Rotating before bounding: four Pauli strings on four qubits

Each site has a spin ½ with Pauli matrices X, Y, Z, and a string is a product of these. Enclose the lowest eigenvalue E₀ of
  (a) H = −Z₁X₃ + X₁Y₃ − Z₁Y₂Z₄ + X₁X₃X₄
  (b) H = −Z₁X₃ + 4X₁Y₃ − 4Z₁Y₂Z₄ + 3X₁X₃X₄
  (c) H = −Z₁X₃ − X₁Y₃ − Z₁Y₂Z₄ + 2X₁X₃X₄

Bounds, including intermediate ones, are rounded outwards (lower ones down, upper ones up). Percentages come from the rounded numbers as printed.

(a) A sum Σ aP of mutually anticommuting strings squares to Σ a², so it is at least −√(Σ a²). Splitting the terms into such groups,
  −Z₁X₃ + X₁X₃X₄ ≥ −√(1 + 1) = −√2
  X₁Y₃ − Z₁Y₂Z₄ ≥ −√(1 + 1) = −√2
and E₀ ≥ −2√2 ≥ −2.8285.

A unitary U = exp(iθG/2) keeps the spectrum but changes this bound, so G and θ can be chosen to improve it. A string P that anticommutes with G becomes U†PU = cP + i·sPG, where c = cos θ and s = sin θ. G = Z₃X₄ with c = 0.6, s = −0.8 sends
  −Z₁X₃ → −0.6Z₁X₃ + 0.8Z₁Y₃X₄, X₁Y₃ → 0.6X₁Y₃ + 0.8X₁X₃X₄, −Z₁Y₂Z₄ → −0.6Z₁Y₂Z₄ − 0.8Z₁Y₂Z₃Y₄, X₁X₃X₄ → 0.6X₁X₃X₄ − 0.8X₁Y₃
and gives H′ = −0.6Z₁X₃ + 0.8Z₁Y₃X₄ − 0.2X₁Y₃ + 1.4X₁X₃X₄ − 0.6Z₁Y₂Z₄ − 0.8Z₁Y₂Z₃Y₄.

Grouping again,
  −0.6Z₁X₃ + 1.4X₁X₃X₄ − 0.8Z₁Y₂Z₃Y₄ ≥ −1.721
  −0.2X₁Y₃ + 0.8Z₁Y₃X₄ − 0.6Z₁Y₂Z₄ ≥ −1.02
so E₀ ≥ −2.741.

For an upper bound, use the original H and take these blocks side by side (unnormalized, with Z = 1 on ↑):
  3|↑↑↑⟩ + 3|↑↓↑⟩ + i|↓↑↑⟩ − |↓↑↓⟩ − i|↓↓↑⟩ − |↓↓↓⟩ on sites 1, 3 and 4, with ⟨X₁Y₃⟩ = ⟨X₁X₃X₄⟩ = −6/11, ⟨Z₁X₃⟩ = ⟨Z₁Z₄⟩ = 9/11
  |↑⟩ + i|↓⟩ on site 2, with ⟨Y₂⟩ = 1
A term's mean is the product of its parts' means in the blocks. This gives ⟨H⟩ = −9/11 − 6/11 − 9/11 − 6/11 = −30/11 ≤ −2.7272.

Hence −2.741 ≤ E₀ ≤ −2.7272, a gap of 0.51% of the trial energy's depth below the spectrum's mean (at 0). Numerically (uncertified) E₀ ≈ −2.7321, so the lower bound has 64% of the slack.

(b) Grouping the terms,
  −Z₁X₃ + 3X₁X₃X₄ ≥ −√(1 + 9) = −√10
  4X₁Y₃ − 4Z₁Y₂Z₄ ≥ −√(16 + 16) = −4√2
and E₀ ≥ −4√2 − √10 ≥ −8.8192.

G = Z₃X₄ with c = 0.96, s = 0.28 sends
  −Z₁X₃ → −0.96Z₁X₃ − 0.28Z₁Y₃X₄, 4X₁Y₃ → 3.84X₁Y₃ − 1.12X₁X₃X₄, −4Z₁Y₂Z₄ → −3.84Z₁Y₂Z₄ + 1.12Z₁Y₂Z₃Y₄, 3X₁X₃X₄ → 2.88X₁X₃X₄ + 0.84X₁Y₃
and gives H′ = −0.96Z₁X₃ − 0.28Z₁Y₃X₄ + 4.68X₁Y₃ + 1.76X₁X₃X₄ − 3.84Z₁Y₂Z₄ + 1.12Z₁Y₂Z₃Y₄.

Grouping again,
  −0.96Z₁X₃ + 1.76X₁X₃X₄ + 1.12Z₁Y₂Z₃Y₄ ≥ −2.297
  4.68X₁Y₃ − 0.28Z₁Y₃X₄ − 3.84Z₁Y₂Z₄ ≥ −6.061
so E₀ ≥ −8.358.

For an upper bound, use the original H and take these blocks side by side:
  2i|↑↑↑⟩ + (−5 + 2i)|↑↑↓⟩ + (−1 + i)|↑↓↑⟩ + 4i|↑↓↓⟩ + (−3 − 4i)|↓↑↑⟩ − |↓↑↓⟩ + 6|↓↓↑⟩ + (1 + i)|↓↓↓⟩ on sites 1, 3 and 4, with ⟨X₁Y₃⟩ = −12/23, ⟨Z₁X₃⟩ = 58/115, ⟨Z₁Z₄⟩ = −97/115, ⟨X₁X₃X₄⟩ = −86/115
  |↑⟩ − i|↓⟩ on site 2, with ⟨Y₂⟩ = −1
This gives ⟨H⟩ = −58/115 + 4·(−12/23) − 4·(−97/115)·(−1) + 3·(−86/115) = −944/115 ≤ −8.2086.

Hence −8.358 ≤ E₀ ≤ −8.2086, a gap of 1.8% of the trial energy's depth below the spectrum's mean (at 0). Numerically E₀ ≈ −8.2785, so the lower bound has 53% of the slack.

(c) Grouping the terms,
  −Z₁X₃ + 2X₁X₃X₄ ≥ −√(1 + 4) = −√5
  −X₁Y₃ − Z₁Y₂Z₄ ≥ −√(1 + 1) = −√2
and E₀ ≥ −√2 − √5 ≥ −3.6503.

G = Z₃X₄ with c = 0.6, s = −0.8 sends
  −Z₁X₃ → −0.6Z₁X₃ + 0.8Z₁Y₃X₄, −X₁Y₃ → −0.6X₁Y₃ − 0.8X₁X₃X₄, −Z₁Y₂Z₄ → −0.6Z₁Y₂Z₄ − 0.8Z₁Y₂Z₃Y₄, 2X₁X₃X₄ → 1.2X₁X₃X₄ − 1.6X₁Y₃
and gives H′ = −0.6Z₁X₃ + 0.8Z₁Y₃X₄ − 2.2X₁Y₃ + 0.4X₁X₃X₄ − 0.6Z₁Y₂Z₄ − 0.8Z₁Y₂Z₃Y₄.

Grouping again,
  −0.6Z₁X₃ + 0.4X₁X₃X₄ − 0.8Z₁Y₂Z₃Y₄ ≥ −1.078
  −2.2X₁Y₃ + 0.8Z₁Y₃X₄ − 0.6Z₁Y₂Z₄ ≥ −2.417
so E₀ ≥ −3.495.

For an upper bound, use the original H and take these blocks side by side:
  5|↑↑↑⟩ + i|↑↑↓⟩ + 2|↑↓↑⟩ + i|↑↓↓⟩ − i|↓↑↑⟩ + |↓↑↓⟩ + i|↓↓↑⟩ − 5|↓↓↓⟩ on sites 1, 3 and 4, with ⟨X₁Y₃⟩ = 26/59, ⟨Z₁X₃⟩ = 34/59, ⟨Z₁Z₄⟩ = 51/59, ⟨X₁X₃X₄⟩ = −46/59
  |↑⟩ + i|↓⟩ on site 2, with ⟨Y₂⟩ = 1
This gives ⟨H⟩ = −34/59 − 26/59 − 51/59 + 2·(−46/59) = −203/59 ≤ −3.4406.

Hence −3.495 ≤ E₀ ≤ −3.4406, a gap of 1.6% of the trial energy's depth below the spectrum's mean (at 0). Numerically E₀ ≈ −3.4495, so the lower bound has 84% of the slack.